Moment hierarchy for a compass-type model on the bilayer honeycomb lattice, K = (−1, −1, −1)

Spins 1/2 with Pauli matrices σ = (X, Y, Z) sit on the infinite bilayer honeycomb lattice. Its 2D cell has four sites (A1 to A4), and A4(0,−1) is A4 shifted by (0,−1) cells. Each cell's eight bonds form three symmetry classes:
class 1, K₁ = −1: x-bonds A1–A4, A1–A4(0,−1), A2–A3, A2–A3(0,−1) (in a layer, making chains)
class 2, K₂ = −1: y-bonds A1–A4(−1,0), A2–A3(−1,0) (in a layer, making dimers)
class 3, K₃ = −1: y-bonds A1–A2, A3–A4 (rungs, making dimers)
H = Σ K σᵞᵢσᵞⱼ counts each bond once. Here γ is the bond's own axis. Bound the ground-state energy per site, e.

Bounds and proved ranges are rounded outwards (lower ends down, upper ends up), and a tiny safety margin can shift even round values. Gaps and percentages come from the printed numbers.

Let k₁, k₂, k₃ be the means of ⟨σᵞσᵞ⟩ over each class. Then e = −k₁ − 0.5 k₂ − 0.5 k₃. Squares give a first bound. Products are symmetrized, so that anticommuting strings cancel, and a string outside H is bounded by ±1.
Call A1 site 0 and A4, A4(0,−1), A4(−1,0), A2 sites 1 to 4, with T₁ = X₀X₁+X₀X₂, T₂ = Y₀Y₃ and T₃ = Y₀Y₄. For V = −2.8 + T₁ + T₂ + T₃,
  0 ≤ V² = 7.84 − 5.6 T₁ − 5.6 T₂ − 5.6 T₃ + T₁² + 2T₁T₂ + 2T₁T₃ + T₂² + 2T₂T₃ + T₃².
On average T₁ = 2k₁, T₂ = k₂, T₃ = k₃, T₁² ≤ 4, T₁T₂ = 0, T₁T₃ = 0, T₂² = 1, T₂T₃ ≤ 1 and T₃² = 1, so −11.2 k₁ − 5.6 k₂ − 5.6 k₃ ≥ −15.84.
Multiplying by 5/56 gives e ≥ −1.4143.

Any state bounds e from above. These repeat a unit along the given cell vectors, perhaps with commuting or disjoint gates on top, so that interval arithmetic can evaluate them on the infinite lattice.
optimized unit | repeated by | e ≤
four unentangled spins | (1,0) (0,1) | −1 + 10⁻⁶
four spins with 8 commuting gates exp(−iθSᶻSᶻ), one a bond, in local axes | (1,0) (0,1) | −1.1211
one 12-site cluster | (1,1) (1,−2) | −1.1167
one 12-site cluster joined by three 4-site gates | (1,1) (1,−2) | −1.1481

The matrix ⟨P†Q⟩ over any list of operators is positive semidefinite in every state. A ground state averaged over symmetries keeps its energy, so entries can be equated under translations and 8 point operations, and many vanish or coincide by spin symmetries and time reversal. Optimizing over the remaining entries, or moments, is a semidefinite program, whose dual certificate is verified in interval arithmetic. The list is centred on A1, with 1 included, and reach is the sum of an operator's sites' distances from the centre, in bonds. For example, with A1, A4, A4(−1,0), A2 as sites 0 to 3, the matrix's real part includes
P \ Q | X₀ | X₁ | iZ₀Y₂ | iZ₀Y₃
X₀ | 1 | k₁ | k₂ | k₃
X₁ | k₁ | 1 | 0 | 0
iZ₀Y₂ | k₂ | 0 | 1 | ⟨Y₂Y₃⟩
iZ₀Y₃ | k₃ | 0 | ⟨Y₂Y₃⟩ | 1

rung | operators added (how many) | moments | e ≥ | relative gap to −1.1481 | uncertified k₁, k₂, k₃ | seconds
1 | X, Y, Z to reach 1 (15); H's own bond strings to reach 1 (4) | 5 | −1.4143 | 23% | 0.71, 0.71, 0.71 | <0.1
2 | X, Y, Z to reach 8 (582); H's own bond strings to reach 11 (184) | 506 | −1.4143 | 23% | 0.71, 0.71, 0.71 | 1
3 | other Pauli strings on bonds to reach 15 (2720) | 615 | −1.2309 | 7.2% | 0.62, 0.61, 0.61 | 1
4 | products of spins two steps apart to reach 4 (486) | 967 | −1.2143 | 5.8% | 0.60, 0.61, 0.61 | 3
5 | three-spin products to reach 5 (891) | 1350 | −1.1894 | 3.6% | 0.61, 0.58, 0.58 | 4
6 | H's own bond strings to reach 13 (256); products of spins two steps apart to reach 10 (3051); three-spin products to reach 11 (5184) | 3488 | −1.1861 | 3.3% | 0.61, 0.57, 0.58 | 49
Three-spin products live on connected triples.

Starting from rung 5's −1.1894, each group of operators is either dropped or extended by one shell, and the extensions' gains were used to choose rung 6:
operators | e ≥ if dropped | next reach (how many) | moments | e ≥ if extended
X, Y, Z | −1.1941 | not run | – | –
H's own bond strings | −1.1935 | 13 (256) | 1617 | −1.1892
other Pauli strings on bonds | −1.1960 | not run | – | –
products of spins two steps apart | −1.1974 | 6 (1107) | 1494 | −1.1875
three-spin products | −1.2143 | 6 (1701) | 1738 | −1.1878
Dropping three-spin products costs most, 0.0249 or 60% of that rung's gap. Of the extensions that were run, that of products of spins two steps apart gains most, 0.0019 or 4.6% of that rung's gap. Adding other Pauli strings on bonds gained 0.1834 at first, but only 0.0066 of that is lost by dropping them now.

Rung 6 raises the −1.4143 worked out above to −1.1861, with a separate certificate that isn't printed. So −1.1861 ≤ e ≤ −1.1481, which is 0.1481 to 0.1861 below the unentangled state's −1. Diagonalizing 16 sites with periods (2,−1) (0,2) gives an uncertified −1.1883, which the lower bound rules out for the infinite lattice. Minimizing and maximizing a mean under rung 5 and e ≤ −1.1481 bounds it too.
symmetry-averaged mean | rung 6, uncertified | best trial state | proved range
k₁ | 0.607 | 0.785 | 0.258 to 0.896
k₂ | 0.575 | 0.356 | 0.223 to 0.891
k₃ | 0.583 | 0.371 | 0.226 to 0.894

At other values of K₃, rung 5 and a state with commuting gates, its repeating unit and angles chosen afresh for each row, give these bounds, beside the rung's uncertified means:
K₃ | e ≥ | e ≤ | relative gap | k₁ | k₂ | k₃
−1.75 | −1.4834 | −1.4644 | 1.3% | 0.27 | 0.88 | 0.89
−1.5 | −1.3747 | −1.3480 | 2.0% | 0.33 | 0.83 | 0.85
−1.25 | −1.2739 | −1.2333 | 3.3% | 0.43 | 0.74 | 0.76
−0.75 | −1.1292 | −1.0954 | 3.1% | 0.78 | 0.42 | 0.38
−0.5 | −1.0914 | −1.0771 | 1.3% | 0.87 | 0.32 | 0.23
0 | −1.0636 | −1.0624 | 0.11% | 0.93 | 0.26 | 0.00